Temple and Lehmann bounds for an ion with a frozen exponential core in the s wave

In the continuum in three dimensions, H = −½∇² + V(r) in atomic units, with V(r) = −6/r − 2(1/r + 1)e^(−2r). Bound the lowest level E with ℓ = 0, using N-term polynomials in r times r e^(−8r) or in r² times r e^(−17.5r²) as reduced radial functions. Errors are relative to the binding energy.

Bounds are rounded outwards (lower ones down, upper ones up), and Temple's parameter ρ is rounded down. Errors and the gap come from the printed numbers.

Temple's bound, E ≥ ⟨H⟩ − σ²/(ρ − ⟨H⟩) with σ² = ⟨H²⟩ − ⟨H⟩², follows from (H − E)(H − ρ) ≥ 0. It needs a ρ above ⟨H⟩ and no higher than the rest of this sector's spectrum. Interval arithmetic shows V ≥ −8/r. That Coulomb potential, a constant plus ½[−b/r] with b = 16, adds ½[−b²/(2n + 2)²] to that constant for n nodes. It therefore has its second level at ½[−(16/4)²] ≈ −8.00, so take ρ = −8. For reference, node counting gives −30.0467189 < E < −30.0467188. The tables give the N-term Ritz upper bound, that state's variance and Temple bound, and Lehmann's lower bound. Brackets give errors from the middle of the node count's interval.

For u = r e^(−8r), Hu/u = 2/r − 32 − 2e^(−2r)/r − 2e^(−2r). ⟨1/r⟩ = 8, ⟨e^(−2r)/r⟩ = 512/81 ≈ 6.320987654 and ⟨e^(−2r)⟩ = 512/729 ≈ 0.7023319616, so ⟨H⟩ ≈ −30.04663923. The square is 4/r² − 128/r + 1024 − 8e^(−2r)/r² + 120e^(−2r)/r + 128e^(−2r) + 4e^(−4r)/r² + 8e^(−4r)/r + 4e^(−4r), so ⟨H²⟩ ≈ 512.0000000 − 1024.0000000 + 1024.0000000 − 910.2222222 + 758.5185185 + 89.8984911 + 409.6000000 + 40.9600000 + 2.0480000 ≈ 902.802787 and σ² ≈ 0.002258. Temple subtracts 0.002258/22.05 ≈ 0.0001024.
With u normalized and ru added, the matrices of 1, H and H² are S ≈ [[1, 0.1875], [0.1875, 0.046875]], H ≈ [[−30.0466, −5.63877], [−5.63877, −0.911135]] and G ≈ [[902.803, 169.403], [169.403, 76.3543]]. From the unrounded entries, Ritz's equation is λ² + 17.4959779λ − 377.107351 ≈ 0. Lehmann's bound, the best Temple bound in the span, is the root below ρ of det(G − ρH − λ(H − ρS)), here λ² − 159.897306λ − 5707.19896 ≈ 0.
N | Ritz | its σ² | its Temple bound | Lehmann
1 | −30.046639 (0.00027%) | 0.00226 | −30.046742 (0.000077%) | −30.046742 (0.000077%)
2 | −30.046689 (0.000099%) | 0.00522 | −30.04693 (0.00070%) | −30.046739 (0.000067%)
3 | −30.04671844 (1.4×10⁻⁶%) | 0.000254 | −30.046730 (0.000037%) | −30.0467202 (4.5×10⁻⁶%)
At N = 3, the Ritz state's innermost 1% of probability carries 83% of σ², and its outermost 1% carries 2%. The node count's ρ = −6.4 would take Lehmann's bound to −30.04671976 (3.0×10⁻⁶%).

For u = r e^(−17.5r²), Hu/u = −6/r + 52.5 − 612.5r² − 2e^(−2r)/r − 2e^(−2r). ⟨1/r⟩ = 2√35/√π ≈ 6.67558118, ⟨r²⟩ = 3/70 ≈ 0.0428571429, ⟨e^(−2r)/r⟩ ≈ 5.00642561 and ⟨e^(−2r)⟩ ≈ 0.691537055, so ⟨H⟩ ≈ −25.199412. The square is 36/r² − 630/r + 2756.25 + 7350r − 64312.5r² + 375156.25r⁴ + 24e^(−2r)/r² − 186e^(−2r)/r − 210e^(−2r) + 2450r e^(−2r) + 2450r²e^(−2r) + 4e^(−4r)/r² + 8e^(−4r)/r + 4e^(−4r), so ⟨H²⟩ ≈ 2520.00000 − 4205.61614 + 2756.25000 + 1401.87205 − 2756.25000 + 1148.43750 + 1402.09068 − 931.19516 − 145.22278 + 302.04220 + 63.98161 + 198.56864 + 30.71109 + 1.95924 ≈ 1787.6289 and σ² ≈ 1152.6185. Temple subtracts 1152.6185/17.199412 ≈ 67.01.
Adding r²u gives S ≈ [[1, 0.0428571], [0.0428571, 0.00306122]], H ≈ [[−25.1994, −1.06818], [−1.06818, −0.0224328]] and G ≈ [[1787.63, 43.2869], [43.2869, 3.11047]]. From the unrounded entries, Ritz's equation is λ² + 6.54604λ − 470.168 ≈ 0. Lehmann's is λ² + 5.78537λ − 6129.80 ≈ 0.
N | Ritz | its σ² | its Temple bound | Lehmann
1 | −25.19 (16%) | 1153 | −92.3 (207%) | −92.3 (207%)
2 | −25.2 (16%) | 1167 | −93.1 (210%) | −81.3 (171%)
3 | −27.83 (7.4%) | 1125 | −84.6 (182%) | −63.4 (111%)
4 | −27.98 (6.9%) | 1179 | −87.0 (190%) | −60.6 (102%)
6 | −28.77 (4.2%) | 1185 | −85.9 (186%) | −53.2 (77%)
8 | −29.14 (3.0%) | 1172 | −84.6 (182%) | −49.1 (63%)
At N = 8 (1.9 s), the Ritz state's innermost 1% of probability carries 82% of σ², and its outermost 1% carries 1%.

With ρ = −8, the tables give at best −30.0467202 ≤ E ≤ −30.04671844, a gap of 5.9×10⁻⁶%.